# Anderson's bound from overlapping clusters, with boundary terms: 6 electrons in 5 orbitals of the molecule [SeH4]

The molecule H₄Se (SMILES [SeH4]). Bond lengths in Å: Se–H2 1.47; Se–H3, Se–H4 1.66. We keep 6 electrons in 5 atom-centred combinations of RHF/def2-SVP orbitals, and freeze the other 32. They are 1 = sp(Se→H2), 2 = s(H2), 3 = p(Se→H3), 4 = s(H3), 5 = s(H4). Only the Coulomb integrals (pp|qq) and the larger exchange integrals (pq|pq) are kept, and the mean field of the others is included in h. Off-diagonal elements of h that are smaller than 40 millihartree are dropped.

H = Σ h_pq E_pq + ½ Σ (pq|rs) (E_pq E_rs − δ_qr E_ps), where E_pq = a†_p↑ a_q↑ + a†_p↓ a_q↓. It is defined by these rounded integrals, in units of 10 millihartree, with h_pq = h_qp and (pq|rs) = (qp|rs) = (rs|pq). Any others are zero.
h11 = −228, h22 = −202, h33 = −212, h44 = −182, h55 = −184, h12 = −29, h14 = −7, h15 = −11, h34 = −22, h35 = 21, h45 = −11
(11|11) = 55, (11|22) = 41, (11|33) = 45, (11|44) = 29, (11|55) = 30, (22|22) = 77, (22|33) = 31, (22|44) = 24, (22|55) = 24, (33|33) = 48, (33|44) = 33, (33|55) = 32, (44|44) = 67, (44|55) = 18, (55|55) = 67
(13|13) = 5

Proved bounds are rounded outwards, and the gaps between them come from the printed numbers. Means, estimates and other approximate numbers below are rounded one at a time, so a list of them can miss its exact total in the last digit, and one that shows as zero may just be small. The bounds and gains that are used to compare choices come from unrounded coefficients, so a proof with rounded ones can differ from them. Choices that are combined are tuned again together, so their gains do not simply add.

The aim is to bound the lowest energy E of 6 electrons from below. If H is a sum of terms H_c on small clusters, and each has the lowest level e_c, then every H_c − e_c is a sum of squares, and E ≥ Σ e_c. Let z1 = E_11 − 1 be the excess of electrons in orbital 1, S1 its spin, T12 = E_12 + E_21 a hop and P12 = (E_12² + E_21²)/2 a pair hop, and so on.

## A trial state

For an upper bound use a Gutzwiller state ψ. Start from the determinant with these molecular orbitals, given as unnormalized combinations of orbitals 1 to 5:
two electrons in each of (17, 20, 1, 1, 0), (1, −3, 11, 20, 3) and (3, −2, −10, 3, 20)
Expand it in occupations of the original orbitals, and multiply each term by g_p for every doubly occupied p, with g = (1, 0.65, 1, 0.65, 0.65).
Summing exactly over its determinants gives ⟨z⟩ ≈ (0.10, 0.01, 0.18, 0.33, 0.38) and E ≤ −835.61.

## Making H short-ranged

Choose a few clusters so that every hop and exchange integral lies in one, preferring those whose couplings are strong and share an orbital: A = {1, 2, 4, 5} and B = {1, 3, 4, 5}. We allow at most three clusters of four orbitals, and stop sooner if an extra one would add little in that respect.
In terms of the z, H has the constant −703.5, the linear terms −58 z1 − 43.5 z2 − 49.5 z3 − 44.5 z4 − 46.5 z5, and the repulsion ½ Σ J_pq z_p z_q, with J_pq = (pp|qq) − ½ (pq|pq) for p ≠ q and J_pp = (pp|pp). An exchange integral also contributes (pq|pq)(P_pq − 2 S_p·S_q). The repulsion reaches beyond the clusters, so split it into a part that fits inside them and a long-ranged part W(z) that is a sum of squares when the charges add up to zero. The more is kept inside, the less is lost with W. Tuned numerically for clusters that share each term equally, and rounded, the part inside is
9.5 z1² + 20.3 z2² + 11.1 z3² + 23 z4² + 25.3 z5² + 4.9 z1 z2 + 11.8 z1 z3 + 0.6 z1 z4 + 4 z1 z5 − 4.7 z2 z4 − 2.2 z2 z5 + 9.7 z3 z4 + 11.1 z3 z5 − 0.5 z4 z5
Exact elimination shows that the rest, W, is nonnegative for charges that add up to zero. So W(z − m) ≥ 0 for m = (0.1, 0, 0.2, 0.3, 0.4), which is near ⟨z⟩ and has the same sum as z. Dropping that square leaves W(z) − W(z − m), which has at most a constant and terms that are linear in z. Since Σ z = 1, we can also take a tuned chemical potential μ = −5 from every linear term and put it in the constant, which matters because the number of electrons in a cluster is not fixed. Then
H ≥ −719.249 − 24.34 z1 − 9.6 z2 − 20.92 z3 − 18.3 z4 − 22.61 z5 + 9.5 z1² + 20.3 z2² + 11.1 z3² + 23 z4² + 25.3 z5² + 4.9 z1 z2 + 11.8 z1 z3 + 0.6 z1 z4 + 4 z1 z5 − 4.7 z2 z4 − 2.2 z2 z5 + 9.7 z3 z4 + 11.1 z3 z5 − 0.5 z4 z5 − 29 T12 − 10 S1·S3 + 5 P13 − 7 T14 − 11 T15 − 22 T34 + 21 T35 − 11 T45

## Equal shares

Divide each term about equally among the clusters that contain it:
HA = −12.2 z1 − 9.6 z2 − 9.2 z4 − 11.3 z5 + 4.8 z1² + 20.3 z2² + 11.5 z4² + 12.7 z5² + 4.9 z1 z2 − 29 T12 + 0.3 z1 z4 − 3.5 T14 + 2 z1 z5 − 5.5 T15 − 4.7 z2 z4 − 2.2 z2 z5 − 0.3 z4 z5 − 5.5 T45
HB = −12.14 z1 − 20.92 z3 − 9.1 z4 − 11.31 z5 + 4.7 z1² + 11.1 z3² + 11.5 z4² + 12.6 z5² + 11.8 z1 z3 − 10 S1·S3 + 5 P13 + 0.3 z1 z4 − 3.5 T14 + 2 z1 z5 − 5.5 T15 + 9.7 z3 z4 − 22 T34 + 11.1 z3 z5 + 21 T35 − 0.2 z4 z5 − 5.5 T45

| cluster | lowest level, rounded down, with its three best numbers of electrons |
| --- | --- |
| A | −54 with 4 (singlet); −54.01 with 5 (doublet); −47.57 with 6 (singlet) |
| B | −64.11 with 4 (singlet); −68.06 with 5 (doublet); −68.07 with 6 (singlet) |

So E ≥ −719.249 − 54.01 − 68.07 = −841.329.

## Where the clusters disagree

The bound can be low because we dropped a square, or because the separate ground states of the clusters fail to fit together into one state of all the electrons. To fit, they must at least agree about the orbitals that they share. We compare seven types of operator on those orbitals: charges, squared charges, products of charges, hops, spin couplings, pair hops and hops times charges, by which we mean (z_p + z_q) T_pq. Here are the means in those ground states, for up to three operators of each type, on which they differ most.

| operator | in each cluster | in ψ |
| --- | --- | --- |
| z1 | 0.00 in A, 1.00 in B | 0.10 |
| z4 | 0.42 in A, 0.48 in B | 0.33 |
| z5 | 0.52 in A, 0.49 in B | 0.38 |
| z1² | 0.43 in A, 1.00 in B | 0.42 |
| z4² | 0.43 in A, 0.57 in B | 0.47 |
| z5² | 0.53 in A, 0.58 in B | 0.49 |
| z1 z4 | −0.02 in A, 0.48 in B | 0.01 |
| T14 | 0.24 in A, −0.04 in B | 0.37 |
| (z1 + z4) T14 | 0.12 in A, −0.03 in B | 0.13 |
| z1 z5 | −0.02 in A, 0.48 in B | 0.01 |
| T15 | 0.39 in A, 0.05 in B | 0.49 |
| (z1 + z5) T15 | 0.17 in A, 0.04 in B | 0.18 |
| z4 z5 | 0.00 in A, 0.13 in B | 0.03 |
| T45 | 0.94 in A, 1.01 in B | 1.02 |
| S4·S5 | 0.01 in A, −0.12 in B | −0.15 |
| P45 | 0.00 in A, 0.09 in B | 0.08 |
| (z4 + z5) T45 | 0.94 in A, 0.52 in B | 0.42 |

Adding x times an operator to one cluster and taking it from another leaves the sum unchanged. To first order it raises the bound by x times the difference of the means, so it should be added where its mean is larger. But that holds only until another level of a cluster becomes its lowest, which can be almost at once, as tuning μ tends to leave two levels nearly tied. So the means are only a guide. Even operators that aren't in H can be moved.

Here is the bound when some types of operator may be moved in the best way, with μ and the split of the repulsion tuned again each time (computed, not proved). With exactly equal shares it is about −841.18, and all the types together would give about −835.78. To find which of them matter, add them one at a time, best first. Stop at four, or once all the rest would gain less than 1 millihartree or 8% of the remaining gap to the upper bound. Besides rounding, two things can make a proof fall short of these bounds: its tuning favours small coefficients, and leaves W a safety margin.

Alone: charges, −836.64; squared charges, −838.62; products of charges, −839.25; hops, −840.55; spin couplings, −840.12; pair hops, −841.13; hops times charges, −839.78. Take the charges.

Adding next: squared charges, −835.92; products of charges, −836.47; hops, −836.24; spin couplings, −836.27; pair hops, −836.34; hops times charges, −836.55. Take the squared charges.

Adding next: products of charges, −835.84; hops, −835.87; spin couplings, −835.84; pair hops, −835.91; hops times charges, −835.86. Take the spin couplings.

## A second bound

Tuned again for that choice, and rounded, the part inside is
2.5 z1² + 26.3 z2² + 5.1 z3² + 21.6 z4² + 18.9 z5² + 3.9 z1 z2 − 1.4 z1 z3 − 7.9 z1 z4 − 9.5 z1 z5 − 2.7 z2 z5 + 2.2 z3 z4 − 1.4 z3 z5 − 8.4 z4 z5
Exact elimination shows that the new W is also nonnegative for charges that add up to zero. With the same m, and μ = 3.3,
H ≥ −715.866 − 20.65 z1 − 19.01 z2 − 18.25 z3 − 20.25 z4 − 19.57 z5 + 2.5 z1² + 26.3 z2² + 5.1 z3² + 21.6 z4² + 18.9 z5² + 3.9 z1 z2 − 1.4 z1 z3 − 7.9 z1 z4 − 9.5 z1 z5 − 2.7 z2 z5 + 2.2 z3 z4 − 1.4 z3 z5 − 8.4 z4 z5 − 29 T12 − 10 S1·S3 + 5 P13 − 7 T14 − 11 T15 − 22 T34 + 21 T35 − 11 T45

Letting the charges, squared charges and spin couplings move, and rounding, gives
HA = −22.1 z1 − 19.01 z2 − 3.8 z4 − 4.9 z5 + 2.3 z1² + 26.3 z2² + 3 z4² + 3.6 z5² + 3.9 z1 z2 − 29 T12 − 4 z1 z4 − 3.5 T14 + 4.6 S1·S4 − 4.8 z1 z5 − 5.5 T15 + 4.7 S1·S5 − 2.7 z2 z5 − 4.2 z4 z5 − 5.5 T45 + 0.5 S4·S5
HB = 1.45 z1 − 18.25 z3 − 16.45 z4 − 14.67 z5 + 0.2 z1² + 5.1 z3² + 18.6 z4² + 15.3 z5² − 1.4 z1 z3 − 10 S1·S3 + 5 P13 − 3.9 z1 z4 − 3.5 T14 − 4.6 S1·S4 − 4.7 z1 z5 − 5.5 T15 − 4.7 S1·S5 + 2.2 z3 z4 − 22 T34 − 1.4 z3 z5 + 21 T35 − 4.2 z4 z5 − 5.5 T45 − 0.5 S4·S5

| cluster | lowest level, rounded down, with its three best numbers of electrons |
| --- | --- |
| A | −55.96 with 4 (singlet); −55.99 with 5 (doublet); −56.02 with 6 (singlet) |
| B | −64.1 with 4 (singlet); −64.07 with 5 (doublet); −64.04 with 6 (singlet) |

So E ≥ −715.866 − 56.02 − 64.1 = −835.986.

The lower bound is at most 0.38 below the upper bound. Evaluating each nonnegative part in ψ shows where that slack lies.

| part | slack |
| --- | --- |
| the dropped square W(z − m) | 0.07 |
| cluster A, above its lowest level | 0.13 |
| cluster B, above its lowest level | 0.17 |
| rounding of the total and of the rows above | 0.01 |

## Result

So, rounding outwards, −835.99 ≤ E ≤ −835.61 is proved for this Hamiltonian. The window is 0.38 wide (about 3.8 millihartree). Diagonalizing in floating point gives E ≈ −835.78, which isn't part of the proof.

# The same method for 7 electrons in 7 orbitals of H₃C···H···CH₂CH=CH₂ with H1 1.31 Å from C2 and 1.32 Å from C6

The reacting complex H₃C···H···CH₂CH=CH₂, with H1 1.31 Å from C2 and 1.32 Å from C6, in a straight line. Bond lengths in Å: C2–H4 1.08; C6–C7 1.49. We keep 7 electrons in 7 atom-centred combinations of ROHF/cc-pVDZ orbitals of the doublet, and freeze the other 26. They are 1 = sp(C6→C7), 2 = sp(C7→C6), 3 = sp(C2→H4), 4 = s(H4), 5 = s(H1), 6 = sp(C2), 7 = sp(C6). Only the Coulomb integrals (pp|qq) and the larger exchange integrals (pq|pq) are kept, and the mean field of the others is included in h. Off-diagonal elements of h that are smaller than 40 millihartree are dropped.

H = Σ h_pq E_pq + ½ Σ (pq|rs) (E_pq E_rs − δ_qr E_ps), where E_pq = a†_p↑ a_q↑ + a†_p↓ a_q↓. It is defined by these rounded integrals, in units of 5 millihartree, with h_pq = h_qp and (pq|rs) = (qp|rs) = (rs|pq). Any others are zero.
h11 = −487, h22 = −413, h33 = −494, h44 = −391, h55 = −488, h66 = −487, h77 = −479, h12 = −92, h15 = −12, h17 = −9, h34 = −80, h35 = −12, h36 = −9, h45 = −8, h56 = −66, h57 = −65, h67 = 9
(11|11) = 160, (11|22) = 102, (11|33) = 38, (11|44) = 32, (11|55) = 71, (11|66) = 42, (11|77) = 121, (22|22) = 165, (22|33) = 32, (22|44) = 29, (22|55) = 51, (22|66) = 35, (22|77) = 74, (33|33) = 159, (33|44) = 99, (33|55) = 72, (33|66) = 122, (33|77) = 42, (44|44) = 161, (44|55) = 51, (44|66) = 73, (44|77) = 34, (55|55) = 176, (55|66) = 90, (55|77) = 89, (66|66) = 136, (66|77) = 49, (77|77) = 133
(17|17) = 12, (36|36) = 12

The aim is to bound the lowest energy E of 7 electrons from below.

## A trial state

For an upper bound use a Gutzwiller state ψ. Start from the determinant with these molecular orbitals, given as unnormalized combinations of orbitals 1 to 7:
two electrons in each of (42, 50, 0, 0, 1, −2, 2), (0, 0, 48, 50, 2, 2, −3) and (3, −2, 1, −1, 50, 50, 49)
one up electron in (0, −4, 1, 4, 0, −49, 50)
Expand it in occupations of the original orbitals, and multiply each term by g_p for every doubly occupied p, with g = (1, 0.7, 0.95, 0.7, 1, 0.65, 0.65).
Summing exactly over its determinants gives ⟨z⟩ ≈ (0.00, 0.00, 0.09, −0.09, −0.11, 0.05, 0.05) and E ≤ −2342.86.

## Making H short-ranged

Choose a few clusters so that every hop and exchange integral lies in one, preferring those whose couplings are strong and share an orbital: A = {1, 2, 7}, B = {1, 5, 7}, C = {3, 4, 5}, D = {3, 5, 6} and F = {5, 6, 7}. We allow at most five clusters of three orbitals, and stop sooner if an extra one would add little in that respect.
In terms of the z, H has the constant −1903, the linear terms −7 z1 − 7.5 z2 − 15.5 z3 + 7.5 z4 + 24 z5 − 14 z6 − 9.5 z7, and the repulsion ½ Σ J_pq z_p z_q, with J_pq = (pp|qq) − ½ (pq|pq) for p ≠ q and J_pp = (pp|pp). An exchange integral also contributes (pq|pq)(P_pq − 2 S_p·S_q). The repulsion reaches beyond the clusters, so split it into a part that fits inside them and a long-ranged part W(z) that is a sum of squares when the charges add up to zero. Tuned numerically for clusters that share each term equally, and rounded, the part inside is
−8.2 z1² − 4.8 z2² + 16.1 z3² + 26.6 z4² + 40.6 z5² + 39.5 z6² + 52.4 z7² − 71.8 z1 z2 + 10.8 z1 z5 + 52.3 z1 z7 + 17.7 z2 z7 − 16.7 z3 z4 − 15.5 z3 z5 + 33.1 z3 z6 − 26.1 z4 z5 + 18.3 z5 z6 + 33.6 z5 z7 + 16 z6 z7
Exact elimination shows that the rest, W, is nonnegative for charges that add up to zero. So W(z − m) ≥ 0 for m = (0, 0, 0.1, −0.1, −0.1, 0.1, 0), which is near ⟨z⟩ and has the same sum as z. Dropping that square leaves W(z) − W(z − m), which has at most a constant and terms that are linear in z. Since Σ z = 0, we can also take a tuned chemical potential μ = −2.7 from every linear term and put it in the constant, which matters because the number of electrons in a cluster is not fixed. Then
H ≥ −1903.053 − 5.52 z1 − 6.1 z2 − 12.15 z3 + 10.58 z4 + 25.43 z5 − 11.78 z6 − 8.24 z7 − 8.2 z1² − 4.8 z2² + 16.1 z3² + 26.6 z4² + 40.6 z5² + 39.5 z6² + 52.4 z7² − 71.8 z1 z2 + 10.8 z1 z5 + 52.3 z1 z7 + 17.7 z2 z7 − 16.7 z3 z4 − 15.5 z3 z5 + 33.1 z3 z6 − 26.1 z4 z5 + 18.3 z5 z6 + 33.6 z5 z7 + 16 z6 z7 − 92 T12 − 12 T15 − 9 T17 − 24 S1·S7 + 12 P17 − 80 T34 − 12 T35 − 9 T36 − 24 S3·S6 + 12 P36 − 8 T45 − 66 T56 − 65 T57 + 9 T67

## Equal shares

Divide each term about equally among the clusters that contain it:
HA = −2.8 z1 − 6.1 z2 − 2.7 z7 − 4.1 z1² − 4.8 z2² + 17.5 z7² − 71.8 z1 z2 − 92 T12 + 26.1 z1 z7 − 4.5 T17 − 12 S1·S7 + 6 P17 + 17.7 z2 z7
HB = −2.72 z1 + 6.4 z5 − 2.7 z7 − 4.1 z1² + 10.2 z5² + 17.5 z7² + 10.8 z1 z5 − 12 T15 + 26.2 z1 z7 − 4.5 T17 − 12 S1·S7 + 6 P17 + 16.8 z5 z7 − 32.5 T57
HC = −6.1 z3 + 10.58 z4 + 6.4 z5 + 8.1 z3² + 26.6 z4² + 10.2 z5² − 16.7 z3 z4 − 80 T34 − 7.8 z3 z5 − 6 T35 − 26.1 z4 z5 − 8 T45
HD = −6.05 z3 + 6.4 z5 − 5.9 z6 + 8 z3² + 10.2 z5² + 19.8 z6² − 7.7 z3 z5 − 6 T35 + 33.1 z3 z6 − 9 T36 − 24 S3·S6 + 12 P36 + 9.2 z5 z6 − 33 T56
HF = 6.23 z5 − 5.88 z6 − 2.84 z7 + 10 z5² + 19.7 z6² + 17.4 z7² + 9.1 z5 z6 − 33 T56 + 16.8 z5 z7 − 32.5 T57 + 16 z6 z7 + 9 T67

| cluster | lowest level, rounded down, with its three best numbers of electrons |
| --- | --- |
| A | −135.67 with 2 (singlet); −155.67 with 3 (doublet); −141.37 with 4 (singlet) |
| B | −69.33 with 2 (singlet); −69.28 with 3 (doublet); −67.78 with 4 (singlet) |
| C | −137.9 with 2 (singlet); −137.91 with 3 (doublet); −119.83 with 4 (singlet) |
| D | −61.66 with 2 (singlet); −61.57 with 3 (doublet); −60.09 with 4 (singlet) |
| F | −56.85 with 2 (singlet); −82.93 with 3 (doublet); −83 with 4 (singlet) |

So E ≥ −1903.053 − 155.67 − 69.33 − 137.91 − 61.66 − 83 = −2410.623.

## Where the clusters disagree

The bound can be low because we dropped a square, or because the separate ground states of the clusters fail to fit together into one state of all the electrons. Here are the means in those ground states, for up to three operators of each type, on which they differ most.

| operator | in each cluster | in ψ |
| --- | --- | --- |
| z1 | −0.01 in A, −0.92 in B | 0.00 |
| z3 | 0.07 in C, −0.93 in D | 0.09 |
| z5 | −0.29 in B, 0.01 in C, −0.53 in D, 0.07 in F | −0.11 |
| z3² | 0.43 in C, 0.93 in D | 0.41 |
| z5² | 0.51 in B, 0.01 in C, 0.61 in D, 0.48 in F | 0.44 |
| z7² | 0.01 in A, 0.50 in B, 0.57 in F | 0.29 |
| z1 z7 | 0.00 in A, −0.25 in B | 0.00 |
| T17 | 0.15 in A, 0.61 in B | 0.12 |
| S1·S7 | 0.01 in A, −0.04 in B | 0.00 |
| z3 z5 | 0.00 in C, 0.48 in D | −0.01 |
| (z3 + z5) T35 | 0.07 in C, −0.25 in D | 0.00 |
| z5 z6 | −0.56 in D, −0.18 in F | −0.22 |
| T56 | 1.64 in D, 1.36 in F | 1.39 |
| S5·S6 | −0.27 in D, −0.19 in F | −0.25 |
| P56 | 0.29 in D, 0.19 in F | 0.22 |
| (z5 + z6) T56 | −0.06 in D, 0.42 in F | −0.03 |
| T57 | 1.85 in B, 1.45 in F | 1.35 |
| S5·S7 | −0.34 in B, −0.20 in F | −0.24 |
| P57 | 0.39 in B, 0.24 in F | 0.21 |
| (z5 + z7) T57 | −0.08 in B, 0.40 in F | −0.03 |

Here is the bound when some types of operator may be moved in the best way, with μ and the split of the repulsion tuned again each time (computed, not proved). With exactly equal shares it is about −2410.27, and all the types together would give about −2373.16.

Alone: charges, −2400.37; squared charges, −2402.41; products of charges, −2401.88; hops, −2401.18; spin couplings, −2407.02; pair hops, −2407.95; hops times charges, −2401.81. Take the charges.

Adding next: squared charges, −2394.19; products of charges, −2393.41; hops, −2392.90; spin couplings, −2397.35; pair hops, −2397.01; hops times charges, −2397.69. Take the hops.

Adding next: squared charges, −2385.45; products of charges, −2386.52; spin couplings, −2390.07; pair hops, −2389.96; hops times charges, −2389.93. Take the squared charges.

Adding next: products of charges, −2381.08; spin couplings, −2380.58; pair hops, −2383.12; hops times charges, −2381.45. Take the spin couplings.

## A second bound

Tuned again for that choice, and rounded, the part inside is
−22.6 z1² + 6.2 z2² + 35.5 z3² + 44.7 z4² + 57.3 z5² + 29.2 z6² + 52.1 z7² − 73.4 z1 z2 + 6.7 z1 z5 + 38.7 z1 z7 + 12.6 z2 z7 + 20.7 z3 z4 + 2.7 z3 z5 + 33.5 z3 z6 − 7.4 z4 z5 + 24.3 z5 z6 + 48.4 z5 z7 + 8.8 z6 z7
Exact elimination shows that the new W is also nonnegative for charges that add up to zero. With the same m, and μ = −7.8,
H ≥ −1903.039 − 0.83 z1 − z2 − 5.41 z3 + 17.43 z4 + 33.32 z5 − 4.06 z6 − 0.94 z7 − 22.6 z1² + 6.2 z2² + 35.5 z3² + 44.7 z4² + 57.3 z5² + 29.2 z6² + 52.1 z7² − 73.4 z1 z2 + 6.7 z1 z5 + 38.7 z1 z7 + 12.6 z2 z7 + 20.7 z3 z4 + 2.7 z3 z5 + 33.5 z3 z6 − 7.4 z4 z5 + 24.3 z5 z6 + 48.4 z5 z7 + 8.8 z6 z7 − 92 T12 − 12 T15 − 9 T17 − 24 S1·S7 + 12 P17 − 80 T34 − 12 T35 − 9 T36 − 24 S3·S6 + 12 P36 − 8 T45 − 66 T56 − 65 T57 + 9 T67

Letting the charges, hops, squared charges and spin couplings move, and rounding, gives
HA = 2 z1 − z2 + 0.1 z7 − 23.9 z1² + 6.2 z2² − 1.4 z7² − 73.4 z1 z2 − 92 T12 + 19.4 z1 z7 − 6.8 T17 − 49.2 S1·S7 + 6 P17 + 12.6 z2 z7
HB = −2.83 z1 + 0.5 z5 − 4.8 z7 + 1.3 z1² + 15.1 z5² + 30.9 z7² + 6.7 z1 z5 − 12 T15 + 19.3 z1 z7 − 2.2 T17 + 25.2 S1·S7 + 6 P17 + 24.2 z5 z7 − 15.3 T57 − 1.8 S5·S7
HC = −0.4 z3 + 17.43 z4 − 2.6 z5 + 29.7 z3² + 44.7 z4² + 0.2 z5² + 20.7 z3 z4 − 80 T34 + 1.4 z3 z5 − 9.8 T35 + 8.2 S3·S5 − 7.4 z4 z5 − 8 T45
HD = −5.01 z3 − 4.6 z5 − 15.7 z6 + 5.8 z3² + 12.3 z5² + 48.3 z6² + 1.3 z3 z5 − 2.2 T35 − 8.2 S3·S5 + 33.5 z3 z6 − 9 T36 − 24 S3·S6 + 12 P36 + 12.2 z5 z6 − 25 T56 − 38.9 S5·S6
HF = 40.02 z5 + 11.64 z6 + 3.76 z7 + 29.7 z5² − 19.1 z6² + 22.6 z7² + 12.1 z5 z6 − 41 T56 + 38.9 S5·S6 + 24.2 z5 z7 − 49.7 T57 + 1.8 S5·S7 + 8.8 z6 z7 + 9 T67

| cluster | lowest level, rounded down, with its three best numbers of electrons |
| --- | --- |
| A | −160.58 with 2 (singlet); −160.51 with 3 (doublet); −160.54 with 4 (singlet) |
| B | −27.96 with 2 (singlet); −27.98 with 3 (doublet); −27.7 with 4 (singlet) |
| C | −138.02 with 2 (singlet); −137.99 with 3 (doublet); −138 with 4 (singlet) |
| D | −17.81 with 2 (singlet); −17.78 with 3 (quartet); −17.81 with 4 (singlet) |
| F | −133.49 with 2 (singlet); −133.47 with 3 (doublet); −133.41 with 4 (singlet) |

So E ≥ −1903.039 − 160.58 − 27.98 − 138.02 − 17.81 − 133.49 = −2380.919.

The lower bound is at most 38.06 below the upper bound.

| part | slack |
| --- | --- |
| the dropped square W(z − m) | 5.19 |
| cluster A, above its lowest level | 1.64 |
| cluster B, above its lowest level | 16.64 |
| cluster C, above its lowest level | 1.64 |
| cluster D, above its lowest level | 10.73 |
| cluster F, above its lowest level | 2.21 |
| rounding of the total and of the rows above | 0.01 |

## Result

So, rounding outwards, −2380.92 ≤ E ≤ −2342.86 is proved for this Hamiltonian. The window is 38.06 wide (about 190 millihartree). Diagonalizing in floating point gives E ≈ −2344.15, which isn't part of the proof.